Carrying a lower bound's operators from one geometry to the next: 11 electrons in 7 orbitals of SCl at 3.85 Å

SCl, with its nuclei 3.85 Å apart along z. We keep 11 electrons in 7 localized ROHF/cc-pVDZ orbitals of the doublet, and freeze the other 22. Filled in the mean field: 1 = s(S), 2 = px(S), 3 = py(Cl), 4 = px(Cl), 5 = σ(S–Cl). Half filled: 6 = py(S). Empty: 7 = σ*(S–Cl).

Let a_p and b_p remove an up and a down electron from orbital p, and E_pq = a_p†a_q + b_p†b_q. Then H = Σ h_pq E_pq + ½ Σ (pq|rs) (E_pq E_rs − δ_qr E_ps) is defined by these rounded integrals, with h_pq = h_qp and (pq|rs) = (qp|rs) = (rs|pq). Any others are set to zero. That can drop small repulsion integrals. With that and the rounding, this H is only a model of the active space. Energies are in millihartree.
h11 = −3801, h22 = −3238, h33 = −3204, h44 = −3204, h55 = −3217, h66 = −3259, h77 = −3271, h15 = −67, h17 = −97, h24 = 2, h36 = 1, h57 = −2
(11|11) = 532, (11|22) = 485, (11|33) = 134, (11|44) = 134, (11|55) = 256, (11|66) = 490, (11|77) = 362, (22|22) = 484, (22|33) = 133, (22|44) = 133, (22|55) = 238, (22|66) = 434, (22|77) = 326, (33|33) = 527, (33|44) = 469, (33|55) = 344, (33|66) = 133, (33|77) = 262, (44|44) = 527, (44|55) = 344, (44|66) = 133, (44|77) = 262, (55|55) = 336, (55|66) = 240, (55|77) = 309, (66|66) = 494, (66|77) = 329, (77|77) = 339
(12|12) = 107, (15|15) = 34, (16|16) = 108, (17|17) = 68, (25|25) = 9, (26|26) = 27, (27|27) = 18, (34|34) = 29, (35|35) = 18, (37|37) = 11, (45|45) = 18, (47|47) = 11, (56|56) = 9, (57|57) = 155, (67|67) = 18
(11|15) = −4, (11|17) = −5, (11|36) = 3, (11|57) = 157, (22|36) = 3, (22|57) = 134, (33|15) = 9, (33|17) = 16, (33|36) = −5, (33|57) = −155, (44|15) = 9, (44|17) = 16, (44|36) = −4, (44|57) = −155, (55|15) = 11, (55|17) = 17, (55|57) = −57, (66|36) = 3, (66|57) = 135, (77|15) = 6, (77|17) = 9, (77|57) = 33
(12|27) = 2, (15|17) = 48, (15|57) = −2, (16|67) = 2, (17|57) = −5, (25|27) = 12, (35|37) = −14, (36|57) = 3, (45|47) = −14, (56|67) = 13

E₀ is the lowest energy of this finite-basis H for 11 electrons with total spin 1/2. ⟨H⟩ is linear in the moments γ_pq = ⟨E_pq⟩ and Γ(pq|rs) = ⟨E_pq E_rs⟩ − δ_qr γ_ps, the spin-free one- and two-electron reduced density matrices (RDMs). As H is real, we can take the state to be real, with γ_pq = γ_qp and Γ(pq|rs) = Γ(rs|pq) = Γ(qp|sr). Minimizing ⟨H⟩ over all values of the moments that meet a chosen set of necessary conditions is a semidefinite program, and gives a lower bound (the variational 2-RDM method, or bootstrap).

Our operators are the excitations E_pq, the triplet excitations M_pq = √6 b_p†a_q, the singlet pairs S_pq = b_q a_p + b_p a_q, the triplet pairs T_pq = √6 a_q a_p, the hole pairs S† and T†, and c_p = √2 a_p and c†. The square roots only clear fractions. Averaging a state over all directions of its spin leaves γ and Γ unchanged, so we always do so, for trial states too. Then γ and Γ determine the averages of our operators' products. Normal ordering gives
⟨E_pq†E_rs⟩ = δ_pr γ_qs + Γ(qp|rs)
⟨M_pq†M_rs⟩ = 3δ_pr γ_qs − Γ(qp|rs) − 2Γ(qs|rp)
⟨S_pq†S_rs⟩ = Γ(pr|qs) + Γ(ps|qr)
⟨T_pq†T_rs⟩ = Γ(pr|qs) − Γ(ps|qr)
For holes, add 2δ_pq w_rs + 2δ_rs w_pq − δ_ps w_rq − δ_rq w_ps to each Γ(pq|rs), where w = δ − γ.

The N-representability conditions that we impose are:
- Sum rules, two for the number of electrons and one for the total spin: Σ γ_pp = 11, Σ_r Γ(pq|rr) = 10γ_pq and Σ Γ(pq|qp) = −40.
- Box bounds: 0 ≤ γ_pp ≤ 2, 0 ≤ Γ(pp|qq) ≤ 4, and any other γ is within ±1 and Γ within ±2.
- ⟨A†A⟩ ≥ 0 for each single operator A above.
- The square O†O has ⟨O†O⟩ ≥ 0 for every real combination O of the operators in a chosen basis, so that their moment matrix ⟨A†B⟩ is positive semidefinite. It has a block for each type of operator, and the constant 1 counts as type E. Complete blocks give the P (S, T), Q (S†, T†) and G (E, M) conditions.

This H is small enough to diagonalize, so we do that first. To make a trial state, we take the main kets of the exact lowest state, and optimize and round their amplitudes. This trial state, which we don't normalize, gives an upper bound. In its kets, pq creates the singlet pair a_p†b_q† + a_q†b_p†, pp creates a_p†b_p†, and a lone p creates a_p†.
ψ = 100|11 22 33 44 55 6⟩ − 80|11 22 33 44 77 6⟩ − 61|11 22 33 44 56 7⟩ − 7|11 22 33 44 57 6⟩ − 5|15 22 33 44 77 6⟩ − 2|16 22 33 44 77 5⟩ − 2|22 33 44 55 67 1⟩
Its energy is U ≈ −21351.688. The orbitals hold 2.00, 2.00, 2.00, 2.00, 1.16, 1.00 and 0.85 electrons, each rounded separately. By the gap we mean U minus the lower bound, and by a gain or loss a rise or fall of the lower bound. We also solve with complete blocks beforehand, and use that bound and E₀ to judge our progress and decide when to stop.

We start from 21 operators, and add 27 by a quick search that, after each solve, takes the candidate with the highest estimated gain per operator. That gives this basis:
Complete blocks: T
Block E: E15, E17, E22, E33, E36, E44, E55, E57, E66, E75, E77
Block M: M56, M76
Block S†: S11†, S15†, S17†, S22†, S33†, S35†, S37†, S44†, S55†, S57†, S66†, S77†
Block T†: T15†, T17†
The bound is then −21574.4.

At each step we look for single operators or small groups that would rule out the current minimizer, and shortlist them, mainly by cheap estimates that use ψ. We try each candidate by solving again, and keep the one that raises the bound most per operator. Those that we show or work through are picked afterwards: the winner, and a sample that favours large gains and violations. Choices are made before rounding, and ties or very near ties are broken arbitrarily. Gains, losses and computed bounds follow from the rounded gaps, so a very small gain or loss shows as zero. Moments, matrix entries, weights and other diagnostics are each rounded from unrounded values, so they can disagree in the last digits, or show as zero when small. Numbers are computed in floating point unless they are called proved. Proved bounds are rounded outwards, and the windows between them come from the printed numbers. By the minimizer we mean the optimal moments, taken near their analytic centre if they aren't unique.

The dual solution is a certificate: it writes ⟨H⟩ as the bound plus nonnegative terms, such as weighted squares. A term's slack is its value in ψ, so the slacks add up to the gap and show where the bound, or ψ, falls short. In a tight certificate, an operator's square can therefore have a large weight only if the operator nearly annihilates ψ. A certificate's split into squares isn't unique, so squares that we quote in different places can come from different splits.

Step 1. The gap is 222.7. We try 26 candidates, and show 12.
Slack in each block or other part of the certificate, leaving out any that rounds to zero: box bounds 146, single operators 32, E 31, M 11, S† 3.
Terms with most slack, taking at most one from each block: 28(2 − Γ(45|74)) has 57; 24(2 + Γ(25|72)) has 47.
(a) The minimizer has Γ(36|63) = −1.77 (−1.00 in ψ; coefficient 0 in ⟨H⟩), Γ(33|36) = 0.53 (0.00 in ψ; coefficient −10 in ⟨H⟩, counting every term with this moment), γ33 = 1.94, γ36 = 0.09, γ66 = 1.88 and Γ(33|33) = 1.89. For O = E36 − 0.6 E33 + 0.9,
⟨O†O⟩ = [γ66 + Γ(36|63)] + 0.36[γ33 + Γ(33|33)] + 0.81 − 1.2[γ36 + Γ(33|36)] + 1.8γ36 − 1.08γ33 = 0.11 + 1.38 + 0.81 − 0.74 + 0.16 − 2.10 = −0.38, against 0.090 in ψ.
Adding the constant gains 41.0.
(b) The minimizer has Γ(11|36) = −2 (0.00 in ψ; coefficient 6 in ⟨H⟩). For A = E36, B = E11 and C = E33,
⟨A†A⟩ = γ66 + Γ(36|63) = 0.11
⟨A†B⟩ = Γ(11|36) = −2, ⟨B†B⟩ = γ11 + Γ(11|11) = 2.94
⟨A†C⟩ = γ36 + Γ(33|36) = 0.62, ⟨B†C⟩ = Γ(11|33) = 3.24, ⟨C†C⟩ = γ33 + Γ(33|33) = 3.83
So O = A + 0.8B − 0.6C has ⟨O†O⟩ = −3.7, against 0.16 in ψ.
Adding E11 would constrain Γ(11|36), whose box-bound term has slack 14. It gains 41.0.
(c) The minimizer has γ66 = 1.88 (1.00 in ψ) and Γ(56|67) = −2 (−0.73 in ψ; coefficient 26 in ⟨H⟩). For A = T56† and B = T67†,
⟨A†A⟩ = 6 − 3γ55 − 3γ66 + Γ(55|66) − Γ(56|65) = 0
⟨A†B⟩ = 3γ57 + Γ(56|67) − Γ(57|66) = −2.41, ⟨B†B⟩ = 6 − 3γ66 − 3γ77 + Γ(66|77) − Γ(67|76) = 0.11
So O = A + B has ⟨O†O⟩ = −4.7, against 1.2 in ψ.
Adding T56† and T67† would constrain Γ(56|67), whose box-bound term has slack 7. They gain 18.8, though neither helps alone.
Gains from other candidates: E51 → 5.7; M13 → 0.0; M13 and M16 → 5.4; M16 → 2.6; M53 → 0.0; M61 → 0.1; S25 and S27 → 37.5; S24† → 0.0; S36† → 7.6.
We keep the constant.

In tables, O combines the new operators, and perhaps some already in the basis, so that its square has a negative average at the minimizer.

Step 2. The gap is 181.7. We try 24 candidates, and show 7.
The off-diagonal moments that lower the minimizer's energy most, relative to ψ, are Γ(16|61) = −1.71 (−1.00 in ψ; coefficient 108 in ⟨H⟩), Γ(11|57) = −0.12 (0.08 in ψ; coefficient 314 in ⟨H⟩), Γ(45|74) = 2 (−0.04 in ψ; coefficient −28 in ⟨H⟩) and Γ(22|57) = −0.10 (0.08 in ψ; coefficient 268 in ⟨H⟩).
add | O | ⟨O†O⟩ | in ψ | gain
E24 | E22 + E24 | −2.9 | 4.0 | 0.1
M16 | M16 − 0.5 M76 | −1.2 | 0.48 | 6.7
M22, M42 | M42 − 0.7 M22 | −4.9 | 0 | 0.0
S25, S27 | S27 + 0.8 S25 | −2.6 | 1.7 | 23.9
S13† | S13† − 0.8 S35† | −0.13 | 0 | 0.0
S45†, S47† | S45† − S47† | −3.9 | 0 | 52.5
T45†, T47† | T45† + T47† | −3.9 | 0 | 43.4
We keep S45† and S47†. Since S45† puts an electron into the nearly full px(Cl), it nearly annihilates ψ, and its square averages to about 0 there. The new certificate has S45† in the square of S45† − 0.66 S47†, with weight 21, and its cross terms with S45† supply all of the coefficient −28 of Γ(45|74) in ⟨H⟩.

Steps 3 and 4, showing only what we keep:
step | gap | add | O | ⟨O†O⟩ | in ψ | gain
3 | 129.2 | M17, M22, M57, M66 | M17 − M66 + 0.9 M57 − 0.8 M22 | −25 | 2.1 | 81.9
4 | 47.3 | E63 | E66 + 0.7 E63 − 0.4 E33 | −1.4 | 0.53 | 4.4

Step 5. The gap is 42.9. We try 29 candidates, and show 5.
Slack by part: box bounds 4.0, single operators 12.9, E 7.6, M 17.7, S† 0.7.
Terms with most slack: the square of M57 − 0.53 M66 − 0.51 M22 + 0.16 M17 with weight 12 has 17; the square of T57† with weight 13 has 6; the square of E44 + 0.99 E33 + 0.58 E55 − 4.72 + … with weight 228 has 6.
Gains from some candidates: E42 → 1.9; M23 and M43 → 0.0; S56 and S67 → 0.4; S25† → 0.0; c2† and c4† → 3.3.
A larger group can help where its members can't. So when progress is slow, we may also add many of a block's operators at once, and repeatedly drop those that the certificate needs least. Of the groups along the way that are small enough for one step (never over 14) and keep over 15% of the gain that the pruning starts with, we take the one that gains most per operator. Blocks that are hardly violated or lack fewer than four operators are left out. A dash means that the operators added gain too little to be worth pruning, or that pruning left no such group.
block | lowest eigenvalue if complete | missing operators | gain from all | group left by pruning | its gain | per operator
E | −2.1 | 37 | 15.1 | E11, E25, E27, E52, E56, E72, E76 | 9.2 | 1.3
M | −8.5 | 43 | 15.1 | M33, M44, M55, M75, M77 | 9.6 | 1.9
S | −2.0 | 28 | 0.4 | – | – | –
S† | −1.3 | 14 | 24.5 | S25†, S27†, S56†, S67† | 24.0 | 6.0
T† | −2.3 | 19 | 10.3 | T25†, T27†, T56†, T67† | 7.8 | 2.0
c† | −0.79 | 7 | 3.3 | – | – | –
We keep S25†, S27†, S56† and S67†.

Steps 6 to 9, showing only what we keep:
step | gap | add | O | ⟨O†O⟩ | in ψ | gain
6 | 18.87 | E42 | E42 + 0.5 E44 | −1.5 | 1.0 | 2.57
7 | 16.30 | E24 | E24 + 0.9 E22 − 0.6 E44 | −1.5 | 0.36 | 1.38
8 | 14.92 | T35†, T37†, T56† | T35† − 0.9 T56† − 0.5 T37† | −2.1 | 0.68 | 1.87
9 | 13.05 | T45†, T47† | T45† − 0.6 T47† | −0.22 | 0 | 9.56

With 19 operators added, the gap is 3.49. We stop here, and accept this gap against the 1.728 that complete blocks would leave. We try removing each operator in turn, and drop 24 that add little. We keep these, with a gap of 3.54:
Block E: 1, E15, E17, E22, E24, E33, E36, E42, E44, E55, E57, E63, E66, E75, E77
Block M: M17, M22, M57, M66
Block S†: all but S12†, S13†, S14†, S15†, S16†, S23†, S24†, S26†, S34†, S36† and S46†
Block T†: T15†, T17†, T35†, T37†, T45†, T47†, T56†

The sum-of-squares certificate for the conditions that we chose, rounded to rational numbers and verified in exact arithmetic, proves E₀ ≥ −21355.24. These are some of its main squares:
weight | operator | slack
121 | E33 + 0.98 E44 − 0.61 E57 − 4.19 + … | 0.62
82 | S57† − 0.49 S55† + 0.29 S11† − 0.14 S77† + … | 0.08
70 | S11† + 0.36 S66† + 0.36 S22† + 0.29 S55† + … | 0.39
18 | S67† + 0.71 S56† | 0.36
To see why S57† and S55† go together, note that S57†|11 22 33 44 56 7⟩ = 0.5 S55†|11 22 33 44 77 6⟩ and S57†|11 22 33 44 57 6⟩ = −S55†|11 22 33 44 77 6⟩. In ψ, |11 22 33 44 56 7⟩, |11 22 33 44 57 6⟩ and |11 22 33 44 77 6⟩ have amplitudes −61, −7 and −80, so they cancel in S57† − 0.29 S55†. Its square averages to less than 0.0001 in ψ, against 0.10 for S57† alone.
Since S11† puts an electron into the nearly full s(S), it nearly annihilates ψ, and its square averages to about 0 there.
Note that S67†|11 22 33 44 55 6⟩ = 0.5 S56†|11 22 33 44 56 7⟩. These kets have amplitudes 100 and −61 in ψ, so they cancel in S67† + 0.82 S56†. Its square averages to 0.0018 in ψ, against 0.63 for S67† alone.

With the trial state, we have proved −21355.24 ≤ E₀ ≤ −21351.68, a window of 3.56. Our earlier diagonalization gave E₀ ≈ −21351.95, so the lower bound is off by 3.29 and the upper by 0.27.

The next geometry: 11 electrons in 7 orbitals of SCl at 1.97 Å. We number each geometry's orbitals to match the last as well as we can, by their names, integrals and mean-field density, and carry each operator over by those numbers. H now has these integrals:
h11 = −4263, h22 = −3853, h33 = −3975, h44 = −3924, h55 = −4807, h66 = −3820, h77 = −3898, h15 = −300, h17 = −282, h24 = −107, h36 = −70, h57 = 3
(11|11) = 548, (11|22) = 477, (11|33) = 243, (11|44) = 224, (11|55) = 351, (11|66) = 464, (11|77) = 392, (22|22) = 479, (22|33) = 255, (22|44) = 243, (22|55) = 364, (22|66) = 413, (22|77) = 372, (33|33) = 492, (33|44) = 455, (33|55) = 433, (33|66) = 280, (33|77) = 365, (44|44) = 533, (44|55) = 428, (44|66) = 255, (44|77) = 361, (55|55) = 594, (55|66) = 362, (55|77) = 463, (66|66) = 452, (66|77) = 371, (77|77) = 426
(12|12) = 101, (13|13) = 6, (15|15) = 23, (16|16) = 97, (17|17) = 59, (23|23) = 2, (24|24) = 3, (25|25) = 17, (26|26) = 25, (27|27) = 20, (34|34) = 27, (35|35) = 35, (36|36) = 39, (37|37) = 17, (45|45) = 29, (46|46) = 3, (47|47) = 16, (56|56) = 11, (57|57) = 108, (67|67) = 20
(11|15) = −6, (11|17) = −31, (11|24) = −3, (11|36) = 64, (11|57) = 99, (22|15) = 17, (22|17) = 11, (22|24) = 2, (22|36) = 52, (22|57) = 81, (33|15) = 15, (33|17) = 47, (33|24) = 4, (33|36) = −61, (33|57) = −87, (44|15) = 11, (44|17) = 46, (44|24) = 3, (44|36) = −60, (44|57) = −102, (55|15) = 43, (55|17) = 69, (55|24) = 17, (55|36) = −3, (55|57) = −33, (66|15) = 14, (66|17) = 10, (66|36) = 54, (66|57) = 69, (77|15) = 20, (77|17) = 30, (77|24) = 6, (77|36) = 8, (77|57) = 6
(12|14) = −5, (12|25) = 15, (12|27) = 16, (12|45) = 13, (12|47) = 2, (13|16) = 22, (13|35) = 3, (13|37) = 4, (13|56) = 5, (13|67) = 5, (14|27) = 2, (14|45) = −2, (14|47) = 2, (15|17) = 33, (15|24) = 5, (15|36) = 6, (15|57) = 13, (16|35) = 16, (16|37) = 6, (16|56) = 10, (16|67) = 14, (17|24) = 7, (17|36) = −3, (17|57) = −7, (23|26) = 7, (24|36) = 2, (25|27) = 16, (25|45) = 12, (25|47) = −3, (26|34) = 2, (27|45) = 5, (34|46) = −8, (35|37) = −15, (35|56) = 6, (35|67) = 15, (36|57) = 49, (37|56) = 6, (45|47) = −19, (56|67) = 13

As before, we first diagonalize H, solve with complete blocks, and make a trial state:
ψ = 200|11 22 33 44 55 6⟩ − 17|11 22 33 44 77 6⟩ − 9|11 22 44 55 66 3⟩ + 9|11 22 44 57 66 3⟩ − 8|22 33 44 55 77 6⟩ − 5|11 33 44 55 77 6⟩ − 4|11 22 33 44 56 7⟩ − 4|15 22 33 44 77 6⟩ − 4|17 22 44 55 66 3⟩ − 3|11 22 33 55 77 6⟩ − 3|11 22 44 55 77 6⟩ − 2|11 22 33 44 57 6⟩ − 2|11 22 35 44 66 7⟩ − 2|11 22 44 66 77 3⟩ − 2|16 22 33 44 55 7⟩
Its energy is U ≈ −26057.165, and its correlation energy, counted from its first ket, is 18.2. The orbitals hold 2.00, 2.00, 1.99, 2.00, 1.98, 1.01 and 0.03 electrons, each rounded separately.

With the same 43 operators, the bound is −27279 and the gap is 1222. This is what removing some of them would lose, for the last H and for this one:
operator | loss before | loss now
E33 | 117.5 | 620
E75 | 97.7 | 91
E77 | 15.80 | 305
M17 | 15.97 | 150
S37† | 54.0 | 1
T37† | 10.97 | 1

Step 1. The gap is 1222. We try 30 candidates, and show 13.
Slack by part: box bounds 1193, single operators 2, E 15, M 3, S† 8, T† 1.
(a) The minimizer has Γ(23|26) = −2 (0.00 in ψ; coefficient 14 in ⟨H⟩), γ22 = 1.45, γ33 = 1.99, γ66 = 1.64, Γ(22|22) = 0.91, Γ(33|66) = 3.25 and Γ(36|63) = −1.62. For O = S22† + S36†,
⟨O†O⟩ = [4 − 4γ22 + 2Γ(22|22)] + [2 − γ33 − γ66 + Γ(33|66) + Γ(36|63)] + 4Γ(23|26) = 0.02 + 0.00 − 8.00 = −7.98, against less than 0.01 in ψ.
Adding S36† would constrain Γ(13|16), Γ(35|67), Γ(34|64), Γ(23|26) and 4 more, whose box-bound terms have slack 88 + 60 + 32 + 28 + 92 = 300. It gains 261.
(b) The minimizer has Γ(13|67) = −2 (0.00 in ψ; coefficient 10 in ⟨H⟩). For A = S16† and B = S37†,
⟨A†A⟩ = 2 − γ11 − γ66 + Γ(11|66) + Γ(16|61) = 0
⟨A†B⟩ = Γ(13|67) + Γ(17|63) = −2.02, ⟨B†B⟩ = 2 − γ33 − γ77 + Γ(33|77) + Γ(37|73) = 0.00
So O = A + B has ⟨O†O⟩ = −4.0, against less than 0.01 in ψ.
Adding S16† would constrain Γ(16|65), Γ(13|67) and Γ(13|65), whose box-bound terms have slack 40 + 20 + 20 = 80. It gains 79.
(c) The minimizer has Γ(16|65) = −2 (0.00 in ψ; coefficient 20 in ⟨H⟩), Γ(66|66) = 1.28 (0.02 in ψ), γ55 = 1.96, Γ(11|55) = 3.82, Γ(15|51) = −1.91 and Γ(15|66) = 0.10. For O = M15 − 0.9 M66,
⟨O†O⟩ = [3γ55 − 2Γ(11|55) − Γ(15|51)] + 0.81[3γ66 − 3Γ(66|66)] + 1.8[Γ(15|66) + 2Γ(16|65)] = 0.15 + 0.87 − 7.02 = −6.00, against 2.4 in ψ.
Adding M15 would constrain Γ(12|25) and Γ(16|65), whose box-bound terms have slack 60 + 40 = 100. It gains 86.
Gains from other candidates: E13, E16 and E56 → 145; E51 → 8; M24 → 8; M53, M61 and M67 → 64; S14† → 75; S15† → 127; T12† → 7; T14† → 16; T16† → 75; T57† → 7.
We keep S36†, which puts a singlet pair into py(Cl) and py(S).

Step 2. The gap is 961. We try 31 candidates, and show 9.
Terms with most slack: 44(2 + Γ(13|61)) has 86; 32(2 + Γ(16|53)) has 64.
Off the diagonal, the energy is lowered most by Γ(13|61) = −2 (−0.04 in ψ; coefficient 44 in ⟨H⟩), Γ(16|53) = −2 (0.00 in ψ; coefficient 32 in ⟨H⟩), Γ(16|35) = −2 (0.00 in ψ; coefficient 32 in ⟨H⟩) and Γ(12|52) = −2 (0.00 in ψ; coefficient 30 in ⟨H⟩).
add | O | ⟨O†O⟩ | in ψ | gain
E13, E16, E35 | E13 + E16 + E35 | −12 | <0.1 | 160
E16, E35 | E16 + E35 | −3.9 | 0.01 | 63
M36, M44 | M17 − M36 − M44 | −24 | <0.1 | 87
M63 | M17 − 0.9 M63 | −6.5 | 2.4 | 42
S15† | S15† + S33† | −8.0 | <0.01 | 167
S24† | S24† + S55† | −8.0 | 0.03 | 85
T13† | T13† + T37† | −4.2 | 0.02 | 91
T16† | T16† + T35† | −4.0 | 0.01 | 75
T27† | T47† + 0.5 T27† | −0.43 | 0 | 1
We keep S15†, which puts a singlet pair into s(S) and σ(S–Cl). Note that S15†|15 22 33 44 77 6⟩ = −S77†|11 22 33 44 55 6⟩. These kets have amplitudes −4 and 200 in ψ, so they cancel in S15† − 0.02 S77†. Its square averages to 0.000003 in ψ, against 0.0016 for S15† alone. The new certificate has S15† in the square of S15† − 0.22 S55† − 0.22 S11† + 0.15 S22† + …, with weight 50, and its cross terms with S15† supply all of the coefficient 30 of Γ(12|52) in ⟨H⟩.

Step 3. The gap is 794. We try 30 candidates, and show 8.
(a) The minimizer has Γ(12|74) = −2 (0.00 in ψ; coefficient 4 in ⟨H⟩) and Γ(14|72) = −2 (0.00 in ψ; coefficient 4 in ⟨H⟩). For A = S17† and B = S24†,
⟨A†A⟩ = 2 − γ11 − γ77 + Γ(11|77) + Γ(17|71) = 0.02
⟨A†B⟩ = Γ(12|74) + Γ(14|72) = −4, ⟨B†B⟩ = 2 − γ22 − γ44 + Γ(22|44) + Γ(24|42) = 0
So O = A + B has ⟨O†O⟩ = −8.0, against less than 0.01 in ψ.
Adding S24† would constrain Γ(12|54), Γ(25|45), Γ(12|14), Γ(27|45) and 4 more, whose box-bound terms have slack 52 + 48 + 20 + 20 + 36 = 176. It gains 84.
(b) The minimizer has Γ(13|37) = −2 (−0.01 in ψ; coefficient 8 in ⟨H⟩), Γ(16|37) = −2 (−0.02 in ψ; coefficient 12 in ⟨H⟩), Γ(13|61) = −2 (−0.04 in ψ; coefficient 44 in ⟨H⟩), γ11 = 1.98, γ17 = −0.04, γ77 = 0.07, Γ(13|31) = −1.97, Γ(16|61) = −1.72 and Γ(37|73) = −0.07. For O = E31 + E37 + E61,
⟨O†O⟩ = [γ11 + Γ(13|31)] + [γ77 + Γ(37|73)] + [γ11 + Γ(16|61)] + 2[γ17 + Γ(13|37)] + 2Γ(13|61) + 2Γ(16|37) = 0.01 + 0.00 + 0.26 − 4.08 − 4.00 − 4.00 = −11.81, against 0.9 in ψ.
Adding E31, E37 and E61 would constrain Γ(13|61), Γ(16|37) and Γ(13|37), whose box-bound terms have slack 86 + 24 + 16 = 126. They gain 123, though none of them helps alone.
(c) The minimizer has Γ(13|37) = −2 (−0.01 in ψ; coefficient 8 in ⟨H⟩). For A = S13† and B = S37†,
⟨A†A⟩ = 2 − γ11 − γ33 + Γ(11|33) + Γ(13|31) = 0
⟨A†B⟩ = −γ17 + Γ(13|37) + Γ(17|33) = −2.04, ⟨B†B⟩ = 2 − γ33 − γ77 + Γ(33|77) + Γ(37|73) = 0.00
So O = A + B has ⟨O†O⟩ = −4.1, against less than 0.01 in ψ.
Adding S13† would constrain Γ(16|35), Γ(16|37), Γ(13|37) and Γ(13|35), whose box-bound terms have slack 64 + 24 + 16 + 12 = 116. It gains 115.
Gains from other candidates: M15 → 91; M36, M44 and M63 → 110; T13† → 89; T27† → 1; T36† → 48.
We keep S13†, which puts a singlet pair into s(S) and py(Cl).

Step 4. The gap is 679. We try 29 candidates, and show 9.
Slack by part: box bounds 658, single operators 2, E 10, M 2, S† 6, T† 1.
(a) The minimizer has Γ(13|65) = −2 (0.00 in ψ; coefficient 10 in ⟨H⟩), Γ(16|65) = −2 (0.00 in ψ; coefficient 20 in ⟨H⟩), Γ(13|61) = −2 (−0.04 in ψ; coefficient 44 in ⟨H⟩), γ33 = 1.99, γ36 = −0.02, γ66 = 1.68, Γ(13|31) = −1.97, Γ(16|61) = −1.66 and Γ(56|65) = −1.66. For O = E13 + E16 + E56,
⟨O†O⟩ = [γ33 + Γ(13|31)] + [γ66 + Γ(16|61)] + [γ66 + Γ(56|65)] + 2[γ36 + Γ(13|61)] + 2Γ(13|65) + 2Γ(16|65) = 0.02 + 0.02 + 0.02 − 4.04 − 4.00 − 4.00 = −11.98, against less than 0.1 in ψ.
Adding E13, E16 and E56 would constrain Γ(13|61), Γ(16|65) and Γ(13|65), whose box-bound terms have slack 86 + 40 + 20 = 146. They gain 146, though none of them helps alone.
(b) The minimizer has Γ(12|74) = −2 (0.00 in ψ; coefficient 4 in ⟨H⟩) and Γ(14|72) = −2 (0.00 in ψ; coefficient 4 in ⟨H⟩). For A = S17† and B = S24†,
⟨A†A⟩ = 2 − γ11 − γ77 + Γ(11|77) + Γ(17|71) = 0.02
⟨A†B⟩ = Γ(12|74) + Γ(14|72) = −4, ⟨B†B⟩ = 2 − γ22 − γ44 + Γ(22|44) + Γ(24|42) = 0
So O = A + B has ⟨O†O⟩ = −8.0, against less than 0.01 in ψ.
Adding S24† would constrain Γ(12|54), Γ(25|45), Γ(12|14), Γ(27|45) and 4 more, whose box-bound terms have slack 52 + 48 + 20 + 20 + 36 = 176. It gains 85.
(c) The minimizer has Γ(13|61) = −2 (−0.04 in ψ; coefficient 44 in ⟨H⟩). For A = S13† and B = S16†,
⟨A†A⟩ = 2 − γ11 − γ33 + Γ(11|33) + Γ(13|31) = 0.00
⟨A†B⟩ = −γ36 + Γ(11|36) + Γ(13|61) = −2.04, ⟨B†B⟩ = 2 − γ11 − γ66 + Γ(11|66) + Γ(16|61) = 0
So O = A + B has ⟨O†O⟩ = −4.1, against less than 0.01 in ψ.
Adding S16† would constrain Γ(13|61), Γ(16|65), Γ(13|67) and Γ(13|65), whose box-bound terms have slack 86 + 40 + 20 + 20 = 166. It gains 168.
Gains from other candidates: M42 → 9; M44 → 8; M63 → 19; T16† → 78; T27† → 2; T36† → 48.
We keep S16†, which puts a singlet pair into s(S) and py(S).

Steps 5 to 8, showing only what we keep:
step | gap | add | O | ⟨O†O⟩ | in ψ | gain
5 | 511 | S24† | S17† + S24† | −8.0 | <0.01 | 85
6 | 426 | S14† | S14† − S45† | −4.1 | 0 | 76
7 | 350 | S12† | S12† − S14† | −4.5 | 0 | 90
8 | 259.6 | T24†, T36†, T57† | T24† − T36† − T57† | −24 | <0.1 | 178.6

With 10 operators added, the gap is 81.0. We stop here to keep the program small. We try removing each operator in turn, and drop 9 that add little. We keep these, with a gap of 84.9:
Block E: 1, E15, E17, E22, E24, E33, E36, E42, E44, E55, E57, E63, E66, E75, E77
Block S†: all but S23†, S26†, S34† and S46†
Block T†: T15†, T17†, T24†, T36†, T57†

The sum-of-squares certificate for the conditions that we chose, rounded to rational numbers and verified in exact arithmetic, proves E₀ ≥ −26142.1. These are some of its main squares:
weight | operator | slack
261 | E57 − 0.48 E44 − 0.47 E33 + 2.5 + … | 2
161 | E15 + 0.47 E55 + 0.27 E17 − 1.34 + … | 1
141 | S11† + 0.18 S22† + 0.17 S66† − 0.14 S17† + … | 2
89 | S55† + 0.24 S17† − 0.17 S15† + 0.12 S77† + … | 0.3
Note that S55†|11 22 33 44 77 6⟩ = S77†|11 22 33 44 55 6⟩. These kets have amplitudes −17 and 200 in ψ, so they cancel in S55† + 0.085 S77†. Its square averages to 0.00075 in ψ, against 0.029 for S55† alone.

With the trial state, we have proved −26142.1 ≤ E₀ ≤ −26057.1, a window of 85.0, or 4.7 times ψ's correlation energy. Our earlier diagonalization gave E₀ ≈ −26057.4, so the lower bound is off by 84.7 and the upper by 0.3.

Here is a summary, with the gap that each H has if we give it the final basis, or complete blocks:
distance in Å | gap at first | added | dropped | kept | gap then | with the final basis | with complete blocks
3.85 | 222.7 | 19 | 24 | 43 | 3.54 | 14.76 | 1.728
1.97 | 1222 | 10 | 9 | 44 | 84.9 | 84.9 | 1.847